Ising model on the fcc lattice, with J₁, J₂, J₃ and J₆

The infinite fcc lattice consists of the integer points (x, y, z) with x + y + z even, with metric R² = x² + y² + z². Each site has a spin σ = ±1, and H = Σ J σᵢσⱼ, counting each pair once, with couplings labelled by symmetry class.

class | R² | example | pairs per site
1 | 2 | (0,0,0) to (1,1,0) | 6
2 | 4 | (0,0,0) to (2,0,0) | 3
3 | 6 | (0,0,0) to (2,1,1) | 12
6 | 12 | (0,0,0) to (2,2,2) | 4

Bound the ground-state energy per site, E₀, for (J₁, J₂, J₃, J₆) = (4, 2, 1, 1), (−2, −1, 1, 2), (3, −1, −1, 1), (4, 2, 3, 1), (−6, 3, 1, 1) and (5, 1, 2, 1).

With spatial averages C = ⟨σᵢσⱼ⟩, the energy per site is E = 6J₁C₁ + 3J₂C₂ + 12J₃C₃ + 4J₆C₆. An inequality that holds in every state of a small cluster can be averaged over all the cluster's symmetry images. That makes it a linear constraint on these moments in any configuration, periodic or not. Below, a, b, c, … are the values on a cluster's sites, in order, and brackets give the classes of their pairs. Each step adds a constraint that the last optimum violates, and minimizes E again. The steps were picked from a wider search, with the final certificate known.

For (4, 2, 1, 1), E = 24C₁ + 6C₂ + 12C₃ + 4C₆. Term by term, E ≥ −46 at the moments (C₁, C₂, C₃, C₆) = (−1, −1, −1, −1).
On the equilateral triangle a (0,0,0), b (1,1,0), c (1,0,1) [all pairs in class 1], ⟨(a+b+c)²⟩ = 3 + 6C₁ ≥ 1, as the sum is odd, so L₁ = 1 + 3C₁ ≥ 0. It was −2 at the last optimum; now linear programming gives E ≥ −30 at (−1/3, −1, −1, −1).
On the triangle a (0,0,0), b (2,0,0), c (1,2,1) [ab in class 2; ac, bc in 3], (a+b+c)² ≥ 1 gives L₂ = 1 + C₂ + 2C₃ ≥ 0. It was −2; now E ≥ −18 at (−1/3, −1, 0, −1).
On (0,0,0), (1,1,0), (2,2,2) [ab in 1; bc in 3; ac in 6], (a+b+c)² ≥ 1 gives L₃ = 1 + C₁ + C₃ + C₆ ≥ 0. It was −1/3; now E ≥ −50/3 at (−1/3, −1, 0, −2/3).
On (0,0,0), (2,0,0), (1,1,0) [ac, bc in 1; ab in 2], (a+b+c)² ≥ 1 gives L₄ = 1 + 2C₁ + C₂ ≥ 0. It was −2/3; now E ≥ −46/3 at (−1/3, −1/3, −1/3, −1/3).
On a (0,−1,−1), b (0,0,0), c (2,0,0), d (1,1,0), e (2,1,1) [ab, bd, cd, ce, de in 1; bc in 2; ac, ad, be in 3; ae in 6], ⟨(a+b+c+d+e)²⟩ = 5 + 10C₁ + 2C₂ + 6C₃ + 2C₆ ≥ 1, so L₅ = 2 + 5C₁ + C₂ + 3C₃ + C₆ ≥ 0. It was −4/3; now E ≥ −10 at (−1/3, −1/3, −1/3, 1).
The certificate is E + 10 = 2L₄ + 4L₅, in which no term is negative. From above, a search of periodic cells suggests σ = −1 only where x + y − z ≡ 0 mod 4 (2-site cell, L1₁ order). Per cell 6 of 12, 6 of 6, 12 of 24 and 8 of 8 pairs are antiparallel, and the moments are (0, −1, 0, −1), so E₀ = −10.
Relative to the ordering energy (a uniformly random configuration’s energy minus this one’s), 10, the gap went 360%, 200%, 80%, 67%, 53%, 0, and dropping one constraint reopens it to 13% (L₄) or 53% (L₅). The simpler choice of σ = +1 everywhere has moments (1, 1, 1, 1), so the certificate's nonzero terms are L₄ = 4 and L₅ = 12, and it lies 2·4 + 4·12 = 56 above the lower bound.

For (−2, −1, 1, 2), E = −12C₁ − 3C₂ + 12C₃ + 8C₆. With L₁ to L₅, E ≥ −35 at (1, 1, −1, −1).
On (0,0,0), (1,1,0), (−1,0,1) [ab, ac in 1; bc in 3], (b+c−a)² ≥ 1 gives L₆ = 1 − 2C₁ + C₃ ≥ 0. It was −2; now E ≥ −19 at (1/3, 1, −1/3, −1).
On (0,0,0), (2,0,0), (0,1,1) [ac in 1; ab in 2; bc in 3], (b+c−a)² ≥ 1 gives L₇ = 1 − C₁ − C₂ + C₃ ≥ 0. It was −2/3; now E ≥ −17 at (1/3, 1/3, −1/3, −1).
The certificate is E + 17 = 3L₃ + 6L₆ + 3L₇ + 5(1 + C₆). Take σ = −1 only where z ≡ 0, 1 mod 4 (4-site cell). Per cell 8 of 24, 4 of 12, 32 of 48 and 16 of 16 pairs are antiparallel, which matches the optimum, so E₀ = −17.
Relative to the ordering energy, 17, the gap went 106%, 12%, 0, and dropping one constraint reopens it to 7.1% (L₃), 35% (L₆) or 12% (L₇). For general couplings the multipliers are 2J₁ + J₂ + 8J₃ on L₃, 2J₂ + 4J₃ − 2J₁ on L₆, −3J₂ on L₇ and 4J₆ − 2J₁ − J₂ − 8J₃ on (1 + C₆). Varying J₂ alone, the proof holds for −4 ≤ J₂ ≤ 0.

For (3, −1, −1, 1), E = 18C₁ − 3C₂ − 12C₃ + 4C₆. With L₁ to L₇, E ≥ −25 at (−1/3, 1, 1, −1).
On (2,0,0), (1,1,0), (0,−1,1) [ab in 1; ac, bc in 3], (a+b−c)² ≥ 1 gives L₈ = 1 + C₁ − 2C₃ ≥ 0. It was −4/3; now E ≥ −17 at (−1/3, 1, 1/3, −1).
On the sites of L₇, (a−b+c)² ≥ 1 gives L₉ = 1 + C₁ − C₂ − C₃ ≥ 0. It was −2/3; now E ≥ −15 at (−1/3, 1/3, 1/3, −1).
The certificate is E + 15 = (7/2)L₁ + (9/2)L₈ + 3L₉ + 4(1 + C₆). Take σ = −1 only where 2x + z ≡ 0, 1 mod 4 (4-site cell, chalcopyrite-like order). Per cell 16 of 24, 4 of 12, 16 of 48 and 16 of 16 pairs are antiparallel, which matches the optimum, so E₀ = −15.
Relative to the ordering energy, 15, the gap went 67%, 13%, 0, and dropping one constraint reopens it to 3.6% (L₁), 40% (L₈) or 13% (L₉). As C₂ = 1/3 + (1/6)L₁ + (1/2)L₈ − L₉, any configuration within ε of E₀ has 1/3 − (1/3)ε ≤ C₂ ≤ 1/3 + (1/9)ε.

For (4, 2, 3, 1), E = 24C₁ + 6C₂ + 36C₃ + 4C₆. With L₁ to L₉, E ≥ −26 at (−1/4, 1/2, −3/4, 1).
On (1,2,−1), (0,0,0), (2,1,1) [all pairs in class 3], (a+b+c)² ≥ 1 gives L₁₀ = 1 + 3C₃ ≥ 0. It was −5/4; now E ≥ −18 at (−1/3, −1/3, −1/3, 1).
On a (1,0,−1), b (1,−1,0), c (1,1,0), d (0,2,0), e (2,2,0), f (1,0,1), g (0,1,1), k (2,1,1), l (1,2,1), m (0,0,2), o (2,0,2), p (1,1,2), add these lines, whose means follow the arrows:
  4(cl + dg + ek + fp + gm + ko) + 2(cg + ck + fg + fk + gl + gp + kl + kp) + cd + ce + dl + el + fm + fo + mp + op − 2(ac + bf) → 44C₁
  6(de + mo) + 4gk + 2(af + bc) → 20C₂
  5(cm + co + df + dp + ef + ep + lm + lo) + 4(dk + eg + go + km) + 3(ad + ae + bm + bo) + 2(ag + ak + bg + bk) → 76C₃
  4(do + em) → 8C₆
  2(dm + eo) − 2(al + bp) → 0, in a further class 4, with R² = 8
  2(ap + bl) − (am + ao + bd + be) → 0, in a further class 5, with R² = 10
Over 2¹² states the least sum is −28, so L₁₁ = 7 + 11C₁ + 5C₂ + 19C₃ + 2C₆ ≥ 0. It was −8/3; now E ≥ −146/9 at (−1/3, 5/9, −1/3, 1/9).
On a (0,−1,−1), b (1,−1,0), c (0,0,0), d (2,0,0), e (1,1,0), f (1,0,1), g (2,1,1) [ab, ac, bc, bd, bf, ce, cf, de, df, dg, ef, eg, fg in 1; be, cd in 2; ad, ae, af, bg, cg in 3; ag in 6], ⟨(2a+b+c+d+e+f+2g)²⟩ = 13 + 36C₁ + 4C₂ + 20C₃ + 8C₆ ≥ 1, so L₁₂ = 3 + 9C₁ + C₂ + 5C₃ + 2C₆ ≥ 0. It was −8/9; now E ≥ −46/3 at (−1/3, 1/3, −1/3, 2/3).
On a (0,0,−2), b (0,−1,−1), c (−1,0,−1), d (1,0,−1), e (0,1,−1), f (0,−2,0), g (−1,−1,0), k (1,−1,0), l (−2,0,0), m (2,0,0), o (−1,1,0), p (1,1,0), r (0,2,0), s (0,−1,1), t (−1,0,1), u (1,0,1), v (0,1,1), w (0,0,2), add:
  4(bc + bd + bg + bk + ce + cg + co + de + dk + dp + eo + ep + gs + gt + ks + ku + ot + ov + pu + pv + st + su + tv + uv) + 2(ab + ac + ad + ae + bf + cl + dm + er + fg + fk + fs + gl + km + lo + lt + mp + mu + or + pr + rv + sw + tw + uw + vw) → 144C₁
  5(be + bs + cd + ct + du + ev + gk + go + kp + op + sv + tu) → 60C₂
  6(bo + bp + bt + bu + ck + cp + cs + cv + dg + do + ds + dv + eg + ek + et + eu + gu + gv + kt + kv + os + ou + ps + pt) + 2(ag + ak + ao + ap + bl + bm + cf + cr + df + dr + el + em + ft + fu + gw + kw + ls + lv + ms + mv + ow + pw + rt + ru) → 192C₃
  2(bv + cu + dt + es + gp + ko) − (af + al + am + ar + fl + fm + fw + lr + lw + mr + mw + rw) → 0, in class 4
Over 2¹⁸ states the least sum is −60, so L₁₃ = 5 + 12C₁ + 5C₂ + 16C₃ ≥ 0. It was −8/3; now E ≥ −270/19 at (−1/19, 11/57, −1/3, −10/19).
The certificate is E + 270/19 = (80/19)L₁₀ + (9/19)L₁₁ + (29/19)L₁₂ + (8/19)L₁₃. Take σ = −1 only where 3x + 3y − z ≡ 0, 2, 8 mod 12 (6-site cell). Per cell 18 of 36, 8 of 18, 48 of 72 and 16 of 24 pairs are antiparallel, and the moments are (0, 1/9, −1/3, −1/3), so −270/19 ≤ E₀ ≤ −38/3. The gap, (9/19)·(5/9) + (29/19)·(7/9) + (8/19)·(2/9) = 88/57, comes from L₁₁ = 5/9, L₁₂ = 7/9 and L₁₃ = 2/9. The search did not close it.
Relative to the ordering energy, 38/3, the gap went 105%, 42%, 28%, 21%, 12%, and dropping one constraint widens it to 24% (L₁₀), 13% (L₁₁), 24% (L₁₂) or 21% (L₁₃). The simpler choice of σ = −1 only where x + y − z ≡ 0 mod 4 (2-site cell, L1₁ order) has moments (0, −1, 0, −1), so the certificate's nonzero term is L₁₀ = 1, and it lies (80/19)·1 = 80/19 above the lower bound.

For (−6, 3, 1, 1), E = −36C₁ + 9C₂ + 12C₃ + 4C₆. With L₁ to L₁₃, E ≥ −37 at (1, −1, 1, −1).
On the sites of L₄, (a+b−c)² ≥ 1 gives L₁₄ = 1 − 2C₁ + C₂ ≥ 0. It was −2; now E ≥ −23 at (1/3, −1/3, −1/3, −1).
On a (2,1,−1), b (0,0,0), c (1,1,0), d (0,2,0), e (2,1,1) [ac, bc, cd, ce in 1; ae, bd in 2; ab, ad, be, de in 3], ⟨(a+b−c+d+e)²⟩ = 5 − 8C₁ + 4C₂ + 8C₃ ≥ 1, so L₁₅ = 1 − 2C₁ + C₂ + 2C₃ ≥ 0. It was −2/3; now E ≥ −22 at (1/2, 0, 0, −1).
On the sites of L₃, (a−b+c)² ≥ 1 gives L₁₆ = 1 − C₁ − C₃ + C₆ ≥ 0. It was −1/2; now E ≥ −20 at (1/2, 0, 0, −1/2).
On a (1,0,−1), b (0,1,−1), c (2,1,−1), d (1,−1,0), e (1,1,0), f (0,2,0), g (2,2,0), k (0,−1,1), l (2,−1,1), m (1,0,1), o (1,2,1), p (0,0,2), r (2,0,2), s (1,1,2), add:
  −2(ad + os) − 3(ae + be + ce + dm + ef + eg + eo + km + lm + mp + mr + ms) − 8em → −48C₁
  3(am + de + es + mo) + bc + fg + kl + pr → 16C₂
  2(bg + cf + kr + lp) + af + ag + bo + co + dp + dr + ks + ls → 16C₃
  2(bl + ck + fr + gp) → 8C₆
  2(bp + cr + fk + gl) − (ap + ar + bs + cs + df + dg + ko + lo) → 0, in class 5
Over 2¹⁴ states the least sum is −24, so L₁₇ = 3 − 6C₁ + 2C₂ + 2C₃ + C₆ ≥ 0. It was −1/2; now E ≥ −91/5 at (3/5, 1/5, 1/5, −1/5).
On a cluster of 16 sites, optimized weights (not listed), checked on all 2¹⁶ states, give L₁₈ = 32 − 64C₁ + 9C₂ + 23C₃ + 6C₆ ≥ 0. It was −6/5; now E ≥ −18 at (1/2, 0, 0, 0).
The certificate is E + 18 = (13/6)L₆ + (3/2)L₁₄ + 3L₁₇ + (1/6)L₁₈. Take σ = −1 only where x + y − z ≡ 0, 2 mod 8 (4-site cell). Per cell 6 of 24, 6 of 12, 24 of 48 and 8 of 16 pairs are antiparallel, which matches the optimum, so E₀ = −18.
Relative to the ordering energy, 18, the gap went 106%, 28%, 22%, 11%, 1.1%, 0, and dropping one constraint reopens it to 6.9% (L₁₄), 5.3% (L₁₇) or 1.1% (L₁₈). Dropping just L₆ costs nothing. As C₁ = 1/2 + (11/12)L₆ − (1/4)L₁₄ + (1/2)L₁₇ − (1/12)L₁₈, any configuration within ε of E₀ has 1/2 − (1/2)ε ≤ C₁ ≤ 1/2 + (11/26)ε.

For (5, 1, 2, 1), E = 30C₁ + 3C₂ + 24C₃ + 4C₆. With L₁ to L₁₈, E ≥ −69/5 at (−1/3, 13/15, −1/3, 2/5).
On a (0,0,0), b (1,1,0), c (1,0,1), d (0,1,1), e (2,2,2) [ab, ac, ad, bc, bd, cd in 1; be, ce, de in 3; ae in 6], ⟨(a+b+c+d+e)²⟩ = 5 + 12C₁ + 6C₃ + 2C₆ ≥ 1, so L₁₉ = 2 + 6C₁ + 3C₃ + C₆ ≥ 0. It was −3/5; now E ≥ −35/3 at (−1/9, 1/3, −1/3, −1/3).
On a cluster of 18 sites, optimized weights (not listed), checked on all 2¹⁸ states, give L₂₀ = 26 + 70C₁ + 9C₂ + 59C₃ + 8C₆ ≥ 0. It was −10/9; now E ≥ −555/49 at (−13/147, 59/147, −1/3, −23/49).
On a (1,0,−1), b (0,1,−1), c (2,1,−1), d (1,−1,0), e (0,0,0), f (2,0,0), g (1,1,0), k (0,2,0), l (2,2,0), m (0,−1,1), o (2,−1,1), p (1,0,1), r (0,1,1), s (2,1,1), t (1,2,1), u (0,0,2), v (2,0,2), w (1,1,2), add:
  4(ag + dp + gp + gt + pw) + 3(ab + ac + bg + cg + dm + do + gk + gl + kt + lt + mp + op + pu + pv + uw + vw) + 2(ad + tw) + ae + af + be + cf + de + df + eg + em + ep + fg + fo + fp + gr + gs + kr + ls + pr + ps + rt + ru + rw + st + sv + sw → 96C₁
  3(am + ao + bd + bp + cd + cp + gm + go + gu + gv + kp + kw + lp + lw + tu + tv) + 2(bl + ck + mv + ou) + bf + ce + eo + fm + ks + lr + rv + su → 64C₃
  6(bo + cm + kv + lu) → 24C₆
  2(bu + cv + km + lo) − 4(aw + dt) → 0, in class 5
Over 2¹⁸ states the least sum is −40, so L₂₁ = 5 + 12C₁ + 8C₃ + 3C₆ ≥ 0. It was −20/147; now E ≥ −305/27 at (−1/9, 37/81, −1/3, −1/3).
The certificate is E + 305/27 = (5/27)L₁₀ + (2/3)L₁₉ + (1/3)L₂₀ + (2/9)L₂₁. Take σ = −1 only where y ≡ 0 mod 2 (2-site cell, L1₀ order). Per cell 8 of 12, 0 of 6, 16 of 24 and 0 of 8 pairs are antiparallel, and the moments are (−1/3, 1, −1/3, 1), so −305/27 ≤ E₀ ≤ −11. The gap, (2/9)·(4/3) = 8/27, comes from L₂₁ = 4/3. The search did not close it.
Relative to the ordering energy, 11, the gap went 25%, 6.1%, 3.0%, 2.7%, and dropping one constraint widens it to 3.0% (L₁₀), 4.5% (L₁₉), 6.1% (L₂₀) or 3.0% (L₂₁). The simpler choice of σ = +1 everywhere has moments (1, 1, 1, 1), so the certificate's nonzero terms are L₁₀ = 4, L₁₉ = 12, L₂₀ = 172 and L₂₁ = 28, and it lies (5/27)·4 + (2/3)·12 + (1/3)·172 + (2/9)·28 = 1952/27 above the lower bound.

The searches whose results were kept took 8 s.